Free energy of the Ising antiferromagnet in a field on the triangular lattice with third neighbours

The infinite triangular lattice with third neighbours has a site at each integer (x,y). Bonds join sites that differ by (1,0), (0,1), (2,0), (1,−1), (0,2) or (2,−2). Each site has a spin + or −, and δᵢⱼ is 1 for equal spins and 0 otherwise, while uᵢ is 1 for + and 0 for −. The Boltzmann weight has a factor (5/6)^δᵢⱼ for each bond and 2^uᵢ for each site. Up to a shift of the energy's zero, that is H = −ΣJσᵢσⱼ − hΣσᵢ with βJ = −0.091 and βh = 0.347. Z sums these weights on a box of N sites with free boundaries. Bound p = lim (ln Z)/N, which is −βf per site.

Bounds are rounded outwards (lower ones down, upper ones up). Gaps and percentages come from the printed numbers, unless stated otherwise.

Give the states +, − independent probabilities (7/12, 5/12) on every site. By Gibbs–Bogoliubov, p is at least any state's entropy plus its mean log weight, here 0.6792 + (37/12) ln(5/6) + (7/12) ln 2, so p ≥ 0.5213.

Order the sites by y, then x, and write the weight as a product of one factor W per site, which depends on that site and on a few earlier ones, its shield. Summing over the last site turns its W into a number R(shield), and so on backwards, so each site multiplies Z by between min R and max R. Moving a positive factor from some sites in one W to their translates in another leaves p unchanged, and can make R more even. Site 0 is the origin, and its shield is the first k of 1, 2, … = (−1,0), (−2,0), (1,−1), (0,−1), (2,−2), (0,−2), (2,−1), (3,−1), (3,−2), (−1,−1), (4,−2), (1,−2), (4,−1).

With nothing moved, only the sites that interact with site 0 matter.
W = (5/6)^(δ₀₁ + δ₀₂ + δ₀₃ + δ₀₄ + δ₀₅ + δ₀₆) · 2^u₀. The 64 sums run from R(+++++−) = 0.804 + 0.833 = 1.637 to R(−−−−−−) = 2.000 + 0.335 = 2.335.
Hence, rounding outwards, 1.637 ≤ e^p ≤ 2.335, and 0.492 ≤ p ≤ 0.849.

At k = 6, move factors from 1 to 0; 2 to 0; 3 to 0; 4 to 0 and 6 to 0.
W = (5/6)^(δ₀₁ + δ₀₂ + δ₀₃ + δ₀₄ + δ₀₅ + δ₀₆) · 2^u₀ · (21/22)^(5u₀ − u₁ − u₂ − u₃ − u₄ − u₆). The 64 sums run from R(++−−+−) = 1.007 + 0.635 = 1.642 to R(++++++) = 0.670 + 1.262 = 1.932.
Hence, rounding outwards, 1.641 ≤ e^p ≤ 1.932, and 0.495 ≤ p ≤ 0.659.

Next, arbitrary moved factors are optimized for each side separately, the lower one by a local search. The upper bound is then the Markov entropy decomposition, which replaces the entropy per site by that of a site given its shield. Gaps are relative to Δ = p − 0.4928, the gain over uniformly random states, which is 0.0489 at the midpoint of the best bounds.
k | shield states | p ≥ | p ≤ | gap/Δ | time
6 | 64 | 0.525 | 0.577 | 106% | 0.2 s
7 | 128 | 0.525 | 0.557 | 65% | 0.4 s
8 | 256 | 0.526 | 0.556 | 61% | 0.4 s
9 | 512 | 0.528 | 0.555 | 55% | 0.6 s
10 | 1,024 | 0.531 | 0.554 | 47% | 1 s
11 | 2,048 | 0.534 | 0.550 | 33% | 5 s
12 | 4,096 | 0.5394 | 0.5443 | 10% | 11 s
13 | 8,192 | 0.5396 | 0.5437 | 8.4% | 50 s

Adding (1,−2) at k = 12 divides the gap by 3.3, while adding (3,−1) at k = 8 removes 6.3% of it. The Bethe approximation, 0.5449, lies 2.5% of Δ above the best upper bound. At k = 9, the upper bound is 0.849 with nothing moved, 0.656 with one-site factors, 0.556 with pairs and 0.555 with triples, as with all factors. Leaving one site that doesn't interact with site 0 out of the k = 9 shield raises the unrounded upper bound by these shares of Δ: (2,−1) 44%, (3,−1) 0.14%, (3,−2) 1.0%.

The local distribution that attains the k = 13 upper bound has, uncertified, ⟨δᵢⱼ⟩ = 0.472 and ⟨uᵢ⟩ = 0.579, against 0.514 and 0.583 in the product state. With the weight 2^(uᵢ) changed to w^(uᵢ), w = 5/3 gives p ≤ 0.4401 and w = 12/5 gives p ≤ 0.6511. As p is convex in ln w, with slope ⟨uᵢ⟩, chords to p ≥ 0.5396 prove 0.545 ≤ ⟨uᵢ⟩ ≤ 0.612, averaged over sites.